Temple and Schur bounds for Mn₆ as a square bipyramid

Sites 1, 2, 4 are Mn³⁺ (s = 2); sites 3, 5, 6 are Mn⁴⁺ (s = 3/2). H = Σ J Sᵢ·Sⱼ over 12 bonds (model values, cm⁻¹):
J = 34 on 3–4
J = 30 on 2–3
J = 20 on 1–2, 1–4, 3–5, 3–6
J = −10 on 1–5, 1–6, 2–5, 2–6, 4–5, 4–6
Bound E(S), the lowest energy of total spin S, and find the ground state's spin.

Bounds are rounded outwards (lower ones down, upper ones up), and the squared elements w and the terms of Schur's sum are rounded up. Errors and differences come from the printed numbers.

With S(…) summing spins, H is H₀ = 20 S₁·S(2,4) − 10 S(1,2,4)·S(5,6) + 20 S(1,2,4,5,6)·S₃ plus V = −20 S₁·S₃ + 10 S₂·S₃ + 14 S₃·S₄. If S(2,4), S(1,2,4), S(5,6) and S(1,2,4,5,6) have spins a, b, c and d, H₀ has Kambe's levels ε = −10 a(a+1) + 15 b(b+1) + 5 c(c+1) − 15 d(d+1) + 10 S(S+1) − 97.5. Piece by piece,
  10 S₃·S(2,4) ≥ −10×(3/2)×(4 + 1) = −75
  −20 S₁·S₃ ≥ −20×2×(3/2) = −60
  4 S₃·S₄ ≥ −4×(3/2)×(2 + 1) = −18
Pairs in several pieces get their full J: 10 + 4 = 14 on 3–4. So V ≥ −75 − 60 − 18 = −153.

By Weyl, a sector's nth level is at least its nth ε − 153; ρ is this bound for n = 2. Its first Kambe state has ⟨H⟩ = η ≥ E, where each bond of V adds J × projection factors × the dot product of the groups it joins. V's squared elements w to other states follow from 6j symbols, and only nonzero ones are listed. Temple gives E ≥ η − Σw/(ρ − η) if η < ρ. The Schur complement gives E ≥ L if L < ρ and Σ w/(ε − 153 − L) ≤ η − L.

S = 7/2, 180 multiplets: (a, b, c, d) = (4, 2, 3, 5) at ε = −440, (4, 3, 2, 5) at −380, (3, 2, 3, 5) at −360, (4, 3, 3, 5) at −350, …
  η = −440 − 20×(−4/15)×(−9) + 10×(1/3)×(−9) + 14×(1/3)×(−9) = −560, and ρ = −533.
  To (3, 2, 3, 5) at −360: w = (10 − 14)²×81/175 < 7.4058
  To (4, 3, 3, 5) at −350: w = (−2×20 − 10 − 14)²×9/28 < 1316.6
  To (4, 2, 3, 4) at −290: w = (−4×20 − 5×10 − 5×14)²×77/1800 < 1711.2
  To (3, 1, 3, 4) at −270: w = (10 − 14)²×99/100 = 15.84
  To (3, 3, 3, 5) at −270: w = (10 − 14)²×27/4900 < 0.088164
  To (3, 2, 3, 4) at −210: w = (10 − 14)²×11/200 = 0.88
  To (4, 3, 3, 4) at −200: w = (−2×20 − 10 − 14)²×1/72 < 56.889
  To (3, 3, 3, 4) at −120: w = (10 − 14)²×1/4200 < 0.0038096
  Temple: E ≥ −560 − 3108.9067736/27 ≥ −675.2, worse than Weyl's −593.
  Schur: L = −587.8 works, as 7.4058/74.8 + 1316.6/84.8 + 1711.2/144.8 + 15.84/164.8 + 0.088164/164.8 + 0.88/224.8 + 56.889/234.8 + 0.0038096/314.8 ≤ 0.1 + 15.526 + 11.818 + 0.097 + 0.001 + 0.004 + 0.243 + 0.001 = 27.79 ≤ 27.8.

S = 9/2, 150 multiplets: (a, b, c, d) = (4, 3, 3, 6) at ε = −440, (3, 3, 3, 6) at −360, (4, 2, 3, 5) at −350, (4, 4, 2, 6) at −350, …
  η = −440 − 20×(−1/24)×(−21/2) + 10×(13/48)×(−21/2) + 14×(13/48)×(−21/2) = −517, and ρ = −513.
  To (3, 3, 3, 6) at −360: w = (10 − 14)²×525/1024 < 8.204
  To (4, 2, 3, 5) at −350: w = (−2×20 − 10 − 14)²×975/1232 < 3242
  To (4, 4, 3, 6) at −320: w = (−2×20 − 10 − 14)²×231/1024 = 924
  To (3, 2, 3, 5) at −270: w = (10 − 14)²×8775/8624 < 16.29
  To (4, 3, 3, 5) at −260: w = (−2×20 − 13×10 − 13×14)²×39/11264 = 429
  To (3, 4, 3, 6) at −240: w = (10 − 14)²×3/1024 < 0.04688
  To (3, 3, 3, 5) at −180: w = (10 − 14)²×2925/78848 < 0.5936
  To (4, 4, 3, 5) at −140: w = (−2×20 − 10 − 14)²×45/7168 < 25.72
  To (3, 4, 3, 5) at −60: w = (10 − 14)²×45/551936 < 0.001305
  Temple: E ≥ −517 − 4645.855785/4 ≥ −1678.5, worse than Weyl's −593.
  Schur: L = −574.5 works, as 8.204/61.5 + 3242/71.5 + 924/101.5 + 16.29/151.5 + 429/161.5 + 0.04688/181.5 + 0.5936/241.5 + 25.72/281.5 + 0.001305/361.5 ≤ 0.14 + 45.35 + 9.11 + 0.11 + 2.66 + 0.01 + 0.01 + 0.1 + 0.01 = 57.5 ≤ 57.5.

S = 5/2, 183 multiplets: (a, b, c, d) = (4, 2, 2, 4) at ε = −390, (4, 2, 3, 4) at −360, (3, 1, 3, 4) at −340, (4, 3, 1, 4) at −320, …
  η = −390 − 20×(−1/3)×(−15/2) + 10×(5/12)×(−15/2) + 14×(5/12)×(−15/2) = −515, and ρ = −513.
  To (3, 2, 2, 4) at −310: w = (10 − 14)²×225/448 < 8.0358
  To (4, 3, 2, 4) at −300: w = (−2×20 − 10 − 14)²×125/448 < 1142.9
  To (4, 2, 2, 3) at −270: w = (−4×20 − 5×10 − 5×14)²×15/448 < 1339.3
  To (3, 1, 2, 3) at −250: w = (10 − 14)²×729/784 < 14.878
  To (3, 3, 2, 4) at −220: w = (10 − 14)²×15/3136 < 0.076531
  To (3, 2, 2, 3) at −190: w = (10 − 14)²×135/3136 < 0.68878
  To (4, 3, 2, 3) at −180: w = (−2×20 − 10 − 14)²×25/3136 < 32.654
  To (3, 3, 2, 3) at −100: w = (10 − 14)²×3/21952 < 0.0021866
  Temple: E ≥ −515 − 2538.5352976/2 ≥ −1784.3, worse than Weyl's −543.
  Schur: L = −540 works, as 8.0358/77 + 1142.9/87 + 1339.3/117 + 14.878/137 + 0.076531/167 + 0.68878/197 + 32.654/207 + 0.0021866/287 ≤ 0.105 + 13.137 + 11.448 + 0.109 + 0.001 + 0.004 + 0.158 + 0.001 = 24.963 ≤ 25.

S = 11/2, 108 multiplets: (a, b, c, d) = (4, 4, 3, 7) at ε = −420, (3, 4, 3, 7) at −340, (4, 3, 3, 6) at −330, (4, 5, 2, 7) at −300, …
  η = −420 − 20×(3/35)×(−12) + 10×(17/70)×(−12) + 14×(17/70)×(−12) = −16428/35, between −469.372 and −469.371, and ρ = −493.
  To (3, 4, 3, 7) at −340: w = (10 − 14)²×3564/8575 < 6.6501
  To (4, 3, 3, 6) at −330: w = (−2×20 − 10 − 14)²×5445/5824 < 3829.5
  To (4, 5, 3, 7) at −270: w = (−2×20 − 10 − 14)²×243/1925 < 517.06
  To (3, 3, 3, 6) at −250: w = (10 − 14)²×45375/40768 < 17.809
  To (4, 4, 3, 6) at −210: w = (−6×20 + 17×10 + 17×14)²×297/203840 < 120.86
  To (3, 5, 3, 7) at −190: w = (10 − 14)²×81/94325 < 0.01374
  To (3, 4, 3, 6) at −130: w = (10 − 14)²×29403/1426880 < 0.32971
  To (4, 5, 3, 6) at −60: w = (−2×20 − 10 − 14)²×9/3640 < 10.128
  To (3, 5, 3, 6) at 20: w = (10 − 14)²×3/178360 < 0.00026912
  Temple fails, as η ≥ ρ.
  Schur: L = −540.9 works, as 6.6501/47.9 + 3829.5/57.9 + 517.06/117.9 + 17.809/137.9 + 120.86/177.9 + 0.01374/197.9 + 0.32971/257.9 + 10.128/327.9 + 0.00026912/407.9 ≤ 0.139 + 66.14 + 4.386 + 0.13 + 0.68 + 0.001 + 0.002 + 0.031 + 0.001 = 71.51 ≤ 71.528.

Diagonalization certifies −573.57 ≤ E(7/2) ≤ −573.56. Errors from that upper end, relative to η − E ≈ −560 + 573.56 = 13.56, with Schur and Ritz keeping the lowest Kambe states exactly:
  Weyl: ≥ −593 (143%)
  Temple: ≥ −675.2 (750%)
  1 to 2 states: ≥ −587.8 (105%), ≤ −560 (100%)
  3 states: ≥ −587.8 (105%), ≤ −560.0 (100%)
  5 states: ≥ −576.9 (25%), ≤ −568.6 (37%)
  9 states: ≥ −574.52 (7.1%), ≤ −572.4 (8.6%)
  17 states: ≥ −574.50 (6.9%), ≤ −572.5 (7.8%)
Second-order perturbation theory, −560 − 7.4058/80 − 1316.6/90 − 1711.2/150 − 15.84/170 − 0.088164/170 − 0.88/230 − 56.889/240 − 0.0038096/320 ≈ −586.5, is too low by 95.4% of η − E.

For other spins Weyl gives E(13/2) ≥ −533 from (4, 5, 3, 8), E(3/2) ≥ −493 from (4, 2, 1, 3), E(15/2) ≥ −473 from (4, 6, 3, 9), and no less for the rest. That leaves S = 7/2 and 9/2 open. With every sector diagonalized, E(7/2) ≤ −573.56 and any other spin has E ≥ −547.72, so 7/2 is lowest, by at least 25.84 cm⁻¹.